Inner projections for two particles in a two-dimensional trap, with van der Waals repulsion

Two particles in ℝ² have H = ½(p₁² + p₂² + r₁² + r₂²) + V in oscillator units, with V = 8/r⁶ at distance r. E is the second level with relative angular momentum 0 (as for bosons) and an unexcited centre of mass.

Bounds are rounded outwards (lower ones down, upper ones up). Gaps come from the printed numbers.

Write the state as f(r) times the free exp(−r²/4). On f, H = 2 + K + V, and means ⟨…⟩ have the weight r exp(−r²/2). Here Krᵏ = k rᵏ − k² rᵏ⁻², so Kr = −1/r + r, Kr² = −4 + 2r², Kr³ = −9r + 3r³ and Kr⁴ = −16r² + 4r⁴. Its levels are 0, 2, 4, 6, … ⟨Krᵏ⟩ = 0 and ⟨r⟩ = μ = √(π/2) ≈ 1.253314 give ⟨r⁻¹⟩ = μ, ⟨r²⟩ = 2, ⟨r³⟩ = 3μ, ⟨r⁴⟩ = 8, ⟨r⁵⟩ = 15μ, ⟨r⁶⟩ = 48, ⟨r⁷⟩ = 105μ, ⟨r⁸⟩ = 384, ⟨r⁹⟩ = 945μ, ⟨r¹⁰⟩ = 3840, ⟨r¹¹⟩ = 10395μ, ⟨r¹²⟩ = 46080, ⟨r¹³⟩ = 135135μ and ⟨r¹⁴⟩ = 645120.

Schwarz's inequality gives V ≥ |g⟩⟨g|/⟨g²/V⟩ for any g. Choosing g = (K − ε)f makes this weaker repulsion solvable: it lifts as many of K's levels above ε as the quadratic form G = ⟨fg⟩ + ⟨g²/V⟩ has negative directions. Try f = 1 − (1/2)r², with Kf = 2 − r² and 1/V = r⁶/8:
⟨f²⟩ = ⟨1 − r² + (1/4)r⁴⟩ = 1 − 2 + 2 = 1
⟨r⁶f²⟩ = ⟨r⁶ − r⁸ + (1/4)r¹⁰⟩ = 48 − 384 + 960 = 624.
So G = 78(ε − 2)² − (ε − 2), negative from 2.000 to 2.013. Hence E − 2 ≥ 2.012.

At ε = 3.688, one of two levels must be lifted:
f = 1 − 13.96r + 24.8r² − 6.411r³ − 0.598r⁴
g = 13.96/r − 102.888 + 95.22348r − 32.2944r² + 4.410768r³ − 0.186576r⁴
⟨fg⟩ ≈ −57.693
⟨g²/V⟩ ≈ 57.600.
G ≈ −0.093 < 0, so E − 2 ≥ 3.688. Bazley's projection on 2, 3, 4, 8 and 16 of K's eigenfunctions gives 2.052, 2.338, 3.059, 3.648 and 3.689.

Building f from the first n of 1, r, r², …, with Rayleigh–Ritz in r³, r⁴, r⁵, …, encloses E − 2. Gaps are relative to V's shift of this level, about 1.75.
n | lower | upper | gap | time
3 | 2.30 | 4.03 | 99% | 10 ms
4 | 3.54 | 3.89 | 20% | 10 ms
6 | 3.700 | 3.788 | 5.0% | 20 ms
8 | 3.709 | 3.780 | 4.1% | 30 ms
12 | 3.747 | 3.759 | 0.69% | 70 ms
16 | 3.7520 | 3.7546 | 0.15% | 0.12 s
24 | 3.75351 | 3.75371 | 0.011% | 0.25 s
So 5.75351 ≤ E ≤ 5.75371.